(A + E)⊗e pseudo-Jahn–Teller model with a state-dependent frequency: lowest level of a sector

A level |s⟩ (σz = −1) and two degenerate levels |i⟩ (σz = +1) are mixed by two degenerate vibrations aᵢ. Their number of quanta, N = Σaᵢ†aᵢ, has no cut-off, and in units of one quantum
H = N + 0.1σz − 0.25σzN + 0.8Σᵢ(|s⟩⟨i| + |i⟩⟨s|)(aᵢ + aᵢ†).
Enclose the lowest energy E among the states that H connects to |s⟩ with no quanta.

Bounds are rounded outwards (lower ones down, upper ones up). Gaps, misses and percentage errors come from the printed numbers.

Rotations and reflections leave one state for each N: (Σaᵢ†²)ʲ on the starting state for N = 2j, and Σaᵢ†|i⟩⟨s| on that for N = 2j+1. Raising an |s⟩ state gives Σaᵢaᵢ† = N + 2 as the squared norm, and lowering it gives N. In this chain d(n) = ⟨n|H|n⟩ and β(n) = ⟨n−1|H|n⟩², counting sites from 0.
d(2j) = 2j − 0.1 + 0.25(2j) = 2.5j − 0.1, β(2j) = 0.64(2j).
d(2j+1) = (2j+1) + 0.1 − 0.25(2j+1) = 1.5j + 0.85, β(2j+1) = 0.64(2j+2).
Thus d = −0.1, 0.85, 2.4, 2.35, 4.9, 3.85, 7.4, 5.35, … and β = 0, 1.28, 1.28, 2.56, 2.56, 3.84, 3.84, 5.12, ….

For any weight q > 0, a link can lower the energy by at most qψ(n)² + (β/q)ψ(n−1)², by a completed square. So H ≥ diag R, with R(n) = d(n) − q(n) − β(n+1)/q(n+1) and q(0) = 0. The weights q(2j) = 2j and q(2j+1) = 0.64(2j+2) give
R(2j) = 2.5j − 0.1 − 2j − 1 = 0.5j − 1.1,
R(2j+1) = 1.5j + 0.85 − 0.64(2j+2) − 0.64 = 0.22j − 1.07.
So R = −1.1, −1.07, −0.6, −0.85, −0.1, … and E ≥ R(0) = −1.1.

Now keep sites 0 to 5 exact. Beyond site 5, R(n) ≥ R(7) = −0.41 ≥ x = −1.032, so there the pivots of H − x, eliminated inwards by p(n) = d(n) − x − β(n+1)/p(n+1), are at least q(n). From q(6) = 6, rounding down:
p(5): 4.882 − 3.84/6 → 4.242
p(4): 5.932 − 3.84/4.242 → 5.026
p(3): 3.382 − 2.56/5.026 → 2.872
p(2): 3.432 − 2.56/2.872 → 2.54
p(1): 1.882 − 1.28/2.54 → 1.378
p(0): 0.932 − 1.28/1.378 → 0.003
All are positive, so E ≥ −1.032. The state ψ = (50, −41, 18, −10, 3, −1) has Σψ² = 4615 and Σdψ² = −250 + 1428.85 + 777.6 + 235 + 44.1 + 3.85 = 2239.4, and the links subtract 2(2050√1.28 + 738√1.28 + 180√2.56 + 30√2.56 + 3√3.84) ≥ 6992.2, so ⟨H⟩ ≤ (2239.4 − 6992.2)/4615 ≤ −1.029.

The coupling lowers the level by S = d(0) − E ≈ 0.930. Each row is a separate certificate, whose pivots keep more digits than the worked ones.
last site kept | lower (pivots) | upper (chain cut there) | gap/S | time
1 | −1.09 | −0.85 | 0.26 | 2 ms
2 | −1.039 | −0.981 | 0.062 | 3 ms
4 | −1.0305 | −1.0285 | 0.0022 | 3 ms
5 | −1.03024 | −1.02997 | 2.9e-4 | 3 ms
7 | −1.0301739 | −1.0301711 | 3.0e-6 | 3 ms
9 | −1.030173211 | −1.030173194 | 1.8e-8 | 3 ms

The bound −1.1 misses by 7.5% of S, of which 79% is ⟨R⟩ − R(0) and 21% the dropped squares. Uncertified, ⟨N⟩ ≈ 0.587 and ⟨σz⟩ ≈ −0.226.

Second-order perturbation theory about site 0 gives −0.1 − 1.28/0.95 ≈ −1.447, which is too low by 45% of S. Fourth order adds (1.28/0.95²)(1.28/0.95 − 1.28/2.5) ≈ 1.185, and the sum, −0.262, is too high by 83% of S.

With the couplings scaled by λ, new round weights, and the miss and S taken from each row's upper bound:
λ | bound from the least R | E | its miss/S
0.25 | −0.18200 | [−0.18014, −0.18013] | 2.3%
0.5 | −0.4200 | [−0.3878, −0.3877] | 11%
1.5 | −2.020 | [−1.913, −1.912] | 6.0%
2 | −4.10 | [−3.07, −3.06] | 35%
3 | −7.78 | [−6.33, −6.32] | 23%